Covering a molecule with small reduced density matrices: 5 electrons in 7 orbitals of BeO⁺ at 1.95 Å

BeO⁺, with its nuclei 1.95 Å apart along z. We keep 5 electrons in 7 localized ROHF/cc-pVDZ orbitals of the doublet, and freeze the other 6. Filled in the mean field: 1 = σ(Be–O), 2 = px(O). Half filled: 3 = py(O). Empty: 4 = sp(Be), 5 = px(Be), 6 = py(Be), 7 = σ*(Be–O).

H = Σ h_pq E_pq + ½ Σ (pq|rs)(E_pq E_rs − δ_qr E_ps), where E_pq = a_p†a_q + b_p†b_q, and a and b annihilate up and down electrons. Our bounds are for this finite model, defined by these rounded integrals, with h_pq = h_qp, (pq|rs) = (qp|rs) = (rs|pq) and all others zero. Repulsion integrals under 3 were replaced by their mean field. All energies are in millihartree.
h11 = −3170, h22 = −3253, h33 = −3315, h44 = −1376, h55 = −1539, h66 = −1511, h77 = −2311, h14 = 134, h17 = 689, h25 = 292, h36 = 203, h47 = −9
(11|11) = 632, (11|22) = 578, (11|33) = 590, (11|44) = 258, (11|55) = 312, (11|66) = 306, (11|77) = 501, (22|22) = 751, (22|33) = 697, (22|44) = 204, (22|55) = 261, (22|66) = 245, (22|77) = 468, (33|33) = 795, (33|44) = 203, (33|55) = 253, (33|66) = 249, (33|77) = 476, (44|44) = 426, (44|55) = 333, (44|66) = 335, (44|77) = 267, (55|55) = 363, (55|66) = 326, (55|77) = 317, (66|66) = 366, (66|77) = 313, (77|77) = 437
(12|12) = 44, (13|13) = 43, (14|14) = 13, (15|15) = 19, (16|16) = 20, (17|17) = 147, (23|23) = 38, (25|25) = 26, (27|27) = 21, (36|36) = 15, (37|37) = 21, (45|45) = 33, (46|46) = 33, (47|47) = 8, (56|56) = 19, (57|57) = 42, (67|67) = 43
(11|14) = −41, (11|17) = −136, (11|25) = −49, (11|36) = −36, (11|47) = −29, (22|14) = −31, (22|17) = −191, (22|25) = −101, (22|36) = −66, (22|47) = −23, (33|14) = −31, (33|17) = −201, (33|25) = −92, (33|36) = −80, (33|47) = −23, (44|14) = 20, (44|17) = 43, (44|25) = 18, (44|36) = 12, (44|47) = 11, (55|17) = 42, (55|25) = 17, (55|36) = 8, (55|47) = 4, (66|17) = 46, (66|25) = 14, (66|36) = 14, (66|47) = 5, (77|14) = −25, (77|17) = −75, (77|25) = −30, (77|36) = −22, (77|47) = −18
(12|15) = 4, (12|27) = −20, (12|57) = 19, (13|16) = 5, (13|37) = −22, (13|67) = 16, (14|25) = 3, (14|47) = 8, (15|27) = 10, (15|45) = 13, (15|57) = 26, (16|37) = 7, (16|46) = 13, (16|67) = 27, (17|25) = 50, (17|36) = 38, (17|47) = 5, (23|26) = −5, (23|35) = −7, (23|56) = 3, (25|36) = 16, (25|47) = 3, (26|56) = 3, (27|45) = 4, (27|57) = 5, (37|67) = 3, (45|57) = 20, (46|67) = 20

We want to raise a lower bound on the energy E of the lowest doublet by treating small clusters of orbitals exactly. Which clusters should they be, and how much does it matter that they agree where they overlap? The variational 2-RDM (two-electron reduced density matrix) lower bound, or bootstrap, is a semidefinite program. Its unknowns are the one- and two-body moments (expectation values), and it minimizes ⟨H⟩ under conditions that the true state meets. The moments that it finds, the minimizer, need not be those of any state. They can be taken real, and averaged over spin rotations and the changes of orbitals' signs that leave H unchanged. For an open shell, averaging over rotations makes the program smaller but the bound weaker. We start with the sum rules ⟨N⟩ = 5, ⟨E_pq N⟩ = 5⟨E_pq⟩ and ⟨S²⟩ = ¾, and with ⟨O†O⟩ ≥ 0 for every O that removes two electrons (the P condition), adds two (Q) or moves one (G). At each step we try several further conditions, and keep the cheapest that gains at least three quarters as much as the best.

For orbital 1, say, α1 = a1†a1, β1 = b1†b1, α1′ = 1 − α1, n1 = E11, m1 = 2 − n1, q1 = n1 − 1, and z1, s1 and d1 project on zero, single and double occupation. A configuration lists the number of electrons in each orbital. The upper bound comes from a truncated configuration-interaction (CI) trial state, here CISD (up to two electrons moved from 2210000), at −10101.052. Its main configurations, with their weights rounded down, are 2210000 93.4%, 0210002 2.0%, 2110100 1.5%, 1110101 1.2%, 1210001 0.82%, 1200011 0.20%. We build several such states with the help of full CI, which is affordable here, and pick one with a small error. Full CI also guides the search, by showing how much is left to gain. Numbers are computed in floating point unless they are called proved. Proved bounds are rounded outwards. Unproved energies and gains can be off by 1 in their last digit, as we round them so that they add up. Working uses the printed numbers, an expectation value given without working uses the unrounded moments, and a 0 may be a small number rounded.

Step 1. P, Q and G give −10110.214, which leaves a gap of 9.162. We show a few of the moments, rounded, in units of 10⁻⁴. We mostly pick ones that differ a lot from the trial state's, or that a test below depends on.
moment | meaning | trial state | minimizer
m2 | holes in px(O) | 319 | 3191
q3 | excess electrons in py(O) | −33 | 2488
m1n7 | holes in σ(Be–O) times electrons in σ*(Be–O) | 1071 | 1421
m2n5 | holes in px(O) times electrons in px(Be) | 314 | 493
m2q3 | holes in px(O) times excess electrons in py(O) | 1 | 2628
E71 | an electron from σ(Be–O) to σ*(Be–O) | 20 | −28
E73² | a pair from py(O) to σ*(Be–O) | 0 | −758
Against the trial state, the minimizer changes the terms of H that move no electrons by +22.04. Among the others, it saves most on moving an electron from σ(Be–O) to σ*(Be–O) (−13.34), then two electrons from σ(Be–O) and py(O) to py(Be) and σ*(Be–O) (−5.82), then an electron from py(O) to py(Be) (−4.58).

Erdahl's T1 condition is ⟨O†O + OO†⟩ ≥ 0 for any sum O of products of three annihilators. The three-body terms cancel. T2 is like T1, but for products of a creator followed by two annihilators. The negative eigenvalues of the whole T1 matrix, over spin orbitals, add up to −1749 in those units, with most weight on products of the orbitals 177 (12%), 137 (9%), 225 (7%) and 157 (7%). Those of T2 add up to −5167, led by 2†17 (11%), 1†17 (9%), 7†17 (9%) and 3†17 (8%).

To find the numbered tests, we scan thousands of simple inequalities at the minimizer, and pick a few that it breaks, favouring short ones with a large estimated gain.

(1) X = α3 + β3 + β5 − α2′ − β2′ takes integer values, so X(X − 1) ≥ 0.
⟨½X(X − 1)⟩ = ⟨α2′ + β2′ + α2′β2′ − α2′α3 − β2′α3 − α2′β3 − β2′β3 − α2′β5 − β2′β5 + α3β3 + α3β5 + β3β5⟩ = 1595 + 1595 + 74 − 1411 − 1499 − 1499 − 1411 − 73 − 174 + 2519 + 149 + 90 = −45, which is impossible. The trial state gives 11.4.

(2) This tests the amplitude for moving a pair from px(O) to σ*(Be–O) with the T1 operators u = a1a7b7, v = a1a2b2 and w = a1a3b3, writing (u,v) for ⟨u†v + vu†⟩.
(u,u) = ⟨α1α7β7 + α1′α7′β7′⟩ = ⟨α1′ − α1′α7 − α1′β7 + α7β7⟩ = 410 − 396 − 315 + 318 = 17
(v,v) = ⟨α1α2β2 + α1′α2′β2′⟩ = ⟨1 − α1′ − α2′ − β2′ + α1′α2′ + α1′β2′ + α2′β2′⟩ = 10000 − 410 − 1595 − 1595 + 152 + 171 + 74 = 6797
(w,w) = ⟨α1α3β3 + α1′α3′β3′⟩ = ⟨α1′ − α1′α3 − α1′β3 + α3β3⟩ = 410 − 266 − 249 + 2519 = 2414
(u,v) = ⟨a7†b7†b2a2⟩ = −631
(u,w) = ⟨a7†b7†b3a3⟩ = −379
(v,w) = ⟨a3†b3†b2a2⟩ = 35
For O = 10u + v + w, (O,O) = 100(17) + 6797 + 2414 + 20(−631) + 20(−379) + 2(35) = −9219, which is impossible. The trial state gives 6388.

We can ask that a few orbitals have a positive reduced density matrix, with only the electron numbers and spins that the other orbitals can complete. Its higher moments are new unknowns, shared with any other condition on those orbitals.
A condition's cost is its number of Lagrange multipliers: one for an equation or inequality, and r(r + 1)/2 for each spin block with r rows, which makes 3724 for P, Q and G. Its least eigenvalue is that of its matrix at the current minimizer, in the moments' units, with a row for each distinct product of operators. Its gain is the rise in the bound when we add it and solve again. A density matrix has a row for each allowed state. Higher moments are chosen to make the least eigenvalue as large as possible, even where kept conditions share them.
We rank the small sets of orbitals by an estimate of their gain, and try the leading ones and a few others. Once we have kept two sets of four orbitals, we rank only sets of three, and try a set of four only if a test points to it or it was a runner-up in the last step.
condition | cost | least eigenvalue | gain
density matrix of {1,2,7} | 104 | −7.9 | 0.821
density matrix of {1,3,7} | 104 | −11 | 1.141
density matrix of {1,5,7} | 104 | −1.0 | 0.133
density matrix of {2,3,5} | 104 | −2.5 | 0.651
density matrix of {4,6,7} | 104 | 0.01 | 0.000
density matrix of {1,2,3,7} | 847 | −4.3 | 2.619
density matrix of {1,3,6,7} | 847 | −3.2 | 2.182
We keep the density matrix of {1,2,3,7}, and the gap falls to 6.543.

T2′ extends T2 by letting each of its two squares add its own single annihilators, on any of the same orbitals, to O. Braces limit O to some orbitals. Doublet or quartet limits O to that spin. An independent density matrix keeps its higher moments to itself, which matters only if it has two or more orbitals in common with another. Three-positivity is ⟨O†O⟩ ≥ 0 for every O with terms of degree one and three, with the three-body moments as new unknowns.
How much of that density matrix was needed? Each of these follows from it, and is tried in its place.
condition | cost | least eigenvalue | gain | part of its gain
T1 on {1,2,3,7} | 220 | −104 | 1.183 | 45%
quartet T2 on {1,2,3,7} | 300 | −82 | 1.079 | 41%
density matrices of {1,2,3}, {1,2,7}, {1,3,7} and {2,3,7} | 416 | −11 | 1.854 | 71%
independent density matrices of {1,2,3}, {1,2,7}, {1,3,7} and {2,3,7} | 416 | – | 1.835 | 70%
T2′ on {1,2,3,7} | 2928 | −234 | 1.954 | 75%
T1 on {1,2,3,7} plus T2′ on {1,2,3,7} | 3148 | – | 1.967 | 75%
three-positivity on {1,2,3,7} | 5732 | −183 | 2.158 | 82%

Step 2.
moment | meaning | trial state | minimizer
d5 | px(Be) doubly occupied | 9 | 18
m2 | holes in px(O) | 319 | 2830
q3 | excess electrons in py(O) | −33 | 2023
m2n5 | holes in px(O) times electrons in px(Be) | 314 | 523
E71 | an electron from σ(Be–O) to σ*(Be–O) | 20 | −203

(3) X = m2 − n5, or 2 less the electrons in px(O) and px(Be), takes integer values, so X² ≥ X.
⟨X⟩ = ⟨m2 − n5⟩ = 2830 − 386 = 2444
⟨X²⟩ = ⟨m2 + n5 + 2 z2 + 2 d5 − 2 m2n5⟩ = 2830 + 386 + 2(59) + 2(18) − 2(523) = 2324
⟨½X(X − 1)⟩ = ½(2324) − ½(2444) = −60, which is impossible. The trial state gives 14.5.

(4) This tests the amplitude for moving two electrons from px(O) and px(Be) to py(O) and py(Be) with the T1 operators u = a3b3a6, v = a2b3a5 and w = b2a3a5.
(u,u) = ⟨α3β3α6 + α3′β3′α6′⟩ = ⟨1 − α3 − β3 − α6 + α3β3 + α3α6 + β3α6⟩ = 10000 − 6012 − 6012 − 143 + 2031 + 0 + 115 = −21, which is already impossible
(v,v) = ⟨α2β3α5 + α2′β3′α5′⟩ = ⟨α2′ − α2′β3 − α2′α5 + β3α5⟩ = 1415 − 1282 − 193 + 169 = 109
(w,w) = ⟨β2α3α5 + β2′α3′α5′⟩ = ⟨β2′ − β2′α3 − β2′α5 + α3α5⟩ = 1415 − 1282 − 69 + 75 = 139
(u,v) = ⟨a3†a6†a5a2⟩ = 0
(u,w) = ⟨−a6†b3†b2a5⟩ = −21
(v,w) = ⟨−a2†b3†b2a3⟩ = 119
For O = 2u − v + w, (O,O) = 4(−21) + 109 + 139 − 4(0) + 4(−21) − 2(119) = −158, which is impossible. The trial state gives 115.

condition | cost | least eigenvalue | gain if independent | gain
density matrix of {2,5} | 15 | −7.6 | – | 0.188
density matrix of {1,2,4} | 104 | 0 | 0.000 | 0.000
density matrix of {1,2,5} | 104 | −2.7 | 0.315 | 0.324
density matrix of {1,2,6} | 104 | 0.32 | 0.000 | 0.000
density matrix of {1,5,7} | 104 | 0.13 | 0.000 | 0.003
density matrix of {1,2,4,7} | 847 | −0.49 | 0.362 | 0.809
density matrix of {1,3,6,7} | 847 | −1.4 | 0.973 | 1.099
density matrix of {2,3,5,6} | 847 | −1.7 | 1.676 | 1.686
We keep the density matrix of {2,3,5,6}, and the gap falls to 4.857.

Step 3.
moment | meaning | trial state | minimizer
m2 | holes in px(O) | 319 | 1486
q3 | excess electrons in py(O) | −33 | 786
s3 | py(O) singly occupied | 9962 | 9150
E52 | an electron from px(O) to px(Be) | 1387 | 1190
E71 | an electron from σ(Be–O) to σ*(Be–O) | 20 | −137

The negative eigenvalues of T1 add up to −279, led by 117 (13%), 125 (10%), 225 (10%) and 127 (8%). Those of T2 add up to −661, led by 7†17 (14%), 7†14 (6%), 5†17 (5%) and 7†37 (3%).

condition | cost | least eigenvalue | gain if independent | gain
density matrix of {1,2,4} | 104 | 0 | 0.000 | 0.000
density matrix of {1,2,5} | 104 | −0.38 | 0.023 | 0.048
density matrix of {1,2,6} | 104 | 0.09 | 0.000 | 0.014
density matrix of {5,6,7} | 104 | 0.04 | 0.000 | 0.000
density matrix of {1,2,4,7} | 847 | −0.60 | 0.414 | 0.815
density matrix of {1,3,6,7} | 847 | −0.69 | 0.441 | 0.550
We keep the density matrix of {1,2,4,7}, and the gap falls to 4.042.

Step 4.
moment | meaning | trial state | minimizer
m2 | holes in px(O) | 319 | 1382
q3 | excess electrons in py(O) | −33 | 823
s3 | py(O) singly occupied | 9962 | 9109
E71 | an electron from σ(Be–O) to σ*(Be–O) | 20 | −108
E71E63 | electrons from σ(Be–O) to σ*(Be–O) and from py(O) to py(Be) | −585 | −917
Against the trial state, the minimizer changes the terms of H that move no electrons by +13.35. Among the others, it saves most on moving an electron from σ(Be–O) to σ*(Be–O) (−6.65), then two electrons from σ(Be–O) and py(O) to py(Be) and σ*(Be–O) (−2.57), then an electron from px(O) to px(Be) (−2.44).

condition | cost | least eigenvalue | gain if independent | gain
density matrix of {1,2,5} | 104 | −0.37 | 0.023 | 0.061
density matrix of {1,2,6} | 104 | 0.08 | 0.000 | 0.022
density matrix of {1,3,4} | 104 | 0 | 0.000 | 0.000
density matrix of {1,3,6} | 104 | 0.04 | 0.000 | 0.000
density matrix of {1,3,6,7} | 847 | −0.84 | 0.451 | 0.599
We keep the density matrix of {1,3,6,7}, and the gap falls to 3.443.

In one more step we solve with 4 conditions, but the one that we would keep narrows the gap by only 2%. We stop without it.

These four additions cost 3388. Leaving out each addition in turn would lose 0.687, 0.966, 0.864 and 0.599. For comparison, P, Q and G would leave 5.832 with the density matrices of all triples at a cost of 3640, or 5.462 with all of T1 at a cost of 6958, or 3.013 with all of T2′ at a cost of 74781.

For the member of the multiplet with Sz = S, which S₊ annihilates, instead of the average over rotations, P, Q and G alone would cost 10675 and leave an energy gap of 4.187.

For the conditions that we kept, the Lagrange multipliers write H as a constant plus terms with nonnegative expectation values (a sum-of-squares certificate, too long to print). Rounding them and the trial state, checking in exact arithmetic and rounding the result outwards proves −10104.496 ≤ E ≤ −10101.051.
Evaluating the certificate in the trial state shows where the remaining gap is, rounded so as to add up: 0.476 in P, 0.055 in Q, 2.147 in G, 0.208 in the density matrix of {1,2,3,7}, 0.339 in the density matrix of {2,3,5,6}, 0.088 in the density matrix of {1,2,4,7} and 0.130 in the density matrix of {1,3,6,7}. Full CI gives −10102.867, so 1.815 of the gap is the trial state's own error.